Exactly solvable pieces for the spin-1/2 Heisenberg model on the square-kagome lattice with the diameters of its octagons, J = (1/2, 1/4, 1, 2/3)

Spins 1/2 sit on the infinite square-kagome lattice with the diameters of its octagons. Its 2D cell has six sites (A1, A2, B1 to B4), and B3(0,1) is B3 shifted by (0,1) cells. Each cell's 16 bonds form four symmetry classes:
class 1, J₁ = 1/2: A1–B1, A1–B2, A1–B3(0,1), A1–B4(0,1), A2–B1, A2–B2(−1,0), A2–B3, A2–B4(−1,0) (making a connected net)
class 2, J₂ = 1/4: B1–B2, B1–B3, B2–B4, B3–B4 (making squares)
class 3, J₃ = 1: A1–A1(1,0), A2–A2(0,1) (diameters, making chains)
class 4, J₄ = 2/3: B1–B4(−1,1), B2–B3(1,1) (diameters, making dimers)
H = Σ J Sᵢ·Sⱼ counts each bond once, with ħ = 1. Bound the ground-state energy per site, e.

Decimal bounds are rounded outwards (lower ones down, upper ones up). Gaps and percentages come from the printed numbers.

Let cₖ be the mean of ⟨S·S⟩ over class k. The classes have 4/3, 2/3, 1/3 and 1/3 bonds per site, so e = (2/3)c₁ + (1/6)c₂ + (1/3)c₃ + (2/9)c₄. An operator inequality on a small piece, averaged over its symmetry copies, constrains c₁, c₂, c₃ and c₄ in any state. Minimizing e under such constraints gives a lower bound. A piece's sites are numbered as listed, and a sum of spins shares its letter with its quantum number.

Single bonds allow −3/4 ≤ c₁, c₂, c₃, c₄ ≤ 1/4, so e ≥ −25/24, with the optimum c = (−3/4, −3/4, −3/4, −3/4).

Stars.
(a) On the three-arm star {B1, A1, A2, B4(−1,1)}, K = S₂+S₃+S₄ and T = S₁+K give S₁·K = (1/2)T(T+1) − (1/2)K(K+1) − 3/8, with minimum −5/4 at (K, T) = (3/2, 1) (next −3/4 at (1/2, 0), then 1/4 at (1/2, 1)). Its bonds 1–2, 1–3 (class 1) and 1–4 (class 4) give 2c₁ + c₄ ≥ −5/4, which the last optimum's −9/4 violates.
(b) The three-arm star {B1, B2, B3, B4(−1,1)} has the levels of (a). Its bonds 1–2, 1–3 (class 2) and 1–4 (class 4) give 2c₂ + c₄ ≥ −5/4, which the last optimum's −9/4 violates.
(c) On the four-arm star {A1, B1, B2, A1(1,0), A1(−1,0)}, K = S₂+S₃+S₄+S₅ and T = S₁+K give S₁·K = (1/2)T(T+1) − (1/2)K(K+1) − 3/8, with minimum −3/2 at (K, T) = (2, 3/2) (next −1 at (1, 1/2), then 0 at (0, 1/2)). Its bonds 1–2, 1–3 (class 1) and 1–4, 1–5 (class 3) give 2c₁ + 2c₃ ≥ −3/2, which the last optimum's −3 violates.
(d) The four-arm star {B1, A1, A2, B2, B4(−1,1)} has the levels of (c). Its bonds 1–2, 1–3 (class 1), 1–4 (class 2) and 1–5 (class 4) give 2c₁ + c₂ + c₄ ≥ −3/2, which the last optimum's −3 violates.
By (a), (b), (c) and (d), e = (1/9)(2c₁ + c₄) + (1/18)(2c₂ + c₄) + (1/6)(2c₁ + 2c₃) + (1/18)(2c₁ + c₂ + c₄) ≥ −5/36 − 5/72 − 1/4 − 1/12 = −13/24, now at c = (−1/4, −1/4, −1/2, −3/4).

Simplices gain nothing, as c = (−1/4, −1/4, −1/2, −3/4) still satisfies the one inequality kept for these pieces: 2c₁ + c₂ ≥ −3/4, from equal weights on the triangle {A1, B1, B2}.

Complete multipartite pieces gain nothing, as c = (−1/4, −1/4, −1/2, −3/4) still satisfies both inequalities kept for these pieces: 2c₁ + c₃ + c₄ ≥ −2, from equal weights on the square {A1, B1(1,0), A1(1,0), B4(0,1)} (opposite corners first); and 4c₂ ≥ −2, from equal weights on the square {B1, B4, B2, B3} (opposite corners first).

Pieces with weighted inner bonds.
(e) On the 7-site piece {A1, A1(1,0), A1(−1,0), B1, B2, B3(0,1), B4(0,1)}, K = S₄+S₅, L = S₆+S₇, M = S₂+S₃+K+L and T = S₁+M give 2S₁·M + S₆·S₇ + S₄·S₅ = T(T+1) − M(M+1) + (1/2)L(L+1) + (1/2)K(K+1) − 9/4, with minimum −7/2 at (K, L, M, T) = (0, 0, 1, 1/2), (0, 1, 2, 3/2) and (1, 1, 3, 5/2) (next −5/2 at (0, 1, 1, 1/2) and (1, 1, 2, 3/2)), up to swapping like groups of sites. Its bonds 1–4, 1–5, 1–6, 1–7 (class 1), 4–5, 6–7 (class 2) and 1–2, 1–3 (class 3), counted with their weights, give 8c₁ + 2c₂ + 4c₃ ≥ −7/2, which the last optimum's −9/2 violates.
By c₄ ≥ −3/4 and (e), e = (2/9)c₄ + (1/12)(8c₁ + 2c₂ + 4c₃) ≥ −1/6 − 7/24 = −11/24, now at c = (−3/20, −3/20, −1/2, −3/4).

Trial states give upper bounds.
Point the spins in a plane, with A1 at 0°, A2 at 90°, B1 at 225°, B2 at 135°, B3 at 315°, B4 at 45°, and turn them by 180° and 180° per cell along the two axes. Then c₁ = (1/4)cos 135°, c₂ = (1/4)cos 90°, c₃ = (1/4)cos 180° and c₄ = (1/4)cos 180°, so e ≤ −0.2567.
Put B1 and B3 down and A1, A2, B2 and B4 up, reversing with each step along the first or second axis. Then 6 of 8, 2 of 4, 2 of 2 and 2 of 2 bonds are antiparallel, so c = (−1/8, 0, −1/4, −1/4) and e ≤ −2/9 < −0.2222.
On each antiparallel bond of class 1, 3 or 4, with i up and j down, now apply exp(−2iθ SˣᵢSʸⱼ), and write s = sin θ, u = cos θ. These gates commute, and a partner of spin S shortens a site's mean spin by u^(2S). Summing 2S over a site's partners gives m = 4 (A1), 6 (A2), 3 (B1, B4) and 2 (B2, B3). With g = uᵐ⁻¹, a gated bond's ⟨S·S⟩ is multiplied by gᵢgⱼ + s(gᵢ + gⱼ), and any other's by u^(2S) for each partner that its ends don't share:
  c₁ = −(1/16)u⁵ − (1/16)u⁷ − (1/16)su − (1/8)su² − (1/16)su³ − (1/8)su⁵
  c₂ = (1/8)u³ − (1/8)u⁵
  c₃ = −(1/8)u⁶ − (1/8)u¹⁰ − (1/4)su³ − (1/4)su⁵
  c₄ = −(1/8)u² − (1/8)u⁴ − (1/4)su − (1/4)su²
At s = 0.3, c ≈ (−0.1922, 0.0098, −0.2966, −0.3571) and e ≤ −0.3047.

Each row keeps the pieces above it, except in the last column. Gaps run from the exact fractions above to the −0.3047 of the gated state, relative to its magnitude.
pieces added | inequalities kept for these pieces (the strongest for each left side) | e ≥ | gap | e ≥ from these and single bonds
single bonds | 8 | −1.0417 | 242% | −1.0417
stars | 18 | −0.5417 | 78% | −0.5417
simplices | 1 | −0.5417 | 78% | −0.7084
complete multipartite pieces | 2 | −0.5417 | 78% | −0.7778
pieces with weighted inner bonds | 25 | −0.4584 | 50% | −0.4584
The last column also rests on:
  for simplices, e = (1/6)(−c₂) + (1/3)c₃ + (2/9)c₄ + (1/3)(2c₁ + c₂) ≥ −1/24 − 1/4 − 1/6 − 1/4 = −17/24
  for complete multipartite pieces, e = (2/9)c₁ + (1/9)c₃ + (2/9)(2c₁ + c₃ + c₄) + (1/24)(4c₂) ≥ −1/6 − 1/12 − 4/9 − 1/12 = −7/9
Of the inequalities kept in all rows together, 38 aren't printed above, as no bound in the table needs them.

So −0.4584 ≤ e ≤ −0.3047. The gated state leaves slack 0.3929 in c₄ ≥ −3/4 and 0.7956 in (e). Multiplied by 2/9 and 1/12, that is 57% and 43% of the gap of 0.1537. With e ≤ −0.3047, single bonds and the lettered inequalities force −0.596 ≤ c₁ ≤ 0.231; c₂ ≥ −0.596; c₄ ≤ −0.058.

Varying J₂ alone also uses:
  2c₃ ≥ −1, from equal weights on the two-arm star {A1, A1(1,0), A1(−1,0)}
  2c₂ ≥ −1, from equal weights on the two-arm star {B1, B2, B3}
  6c₁ + 4c₂ + 2c₄ ≥ −3, from weights 2 (1–2, 1–3, 1–4, 1–5, 1–6) and 1 (3–4, 5–6) on the 6-site piece {B1, B4(−1,1), A1, B2, A2, B3}
The bound is then a broken line:
J₂ | optimal c | e ≥
0 to 1/4 | (−1/4, 1/4, −1/2, −3/4) | −1/2 + (1/6)J₂
1/4 to 2/3 | (−3/20, −3/20, −1/2, −3/4) | −13/30 − (1/10)J₂
2/3 to 11/12 | (−1/12, −5/12, −1/2, −5/12) | −17/54 − (5/18)J₂
11/12 to 2 | (−1/16, −1/2, −1/2, −1/4) | −19/72 − (1/3)J₂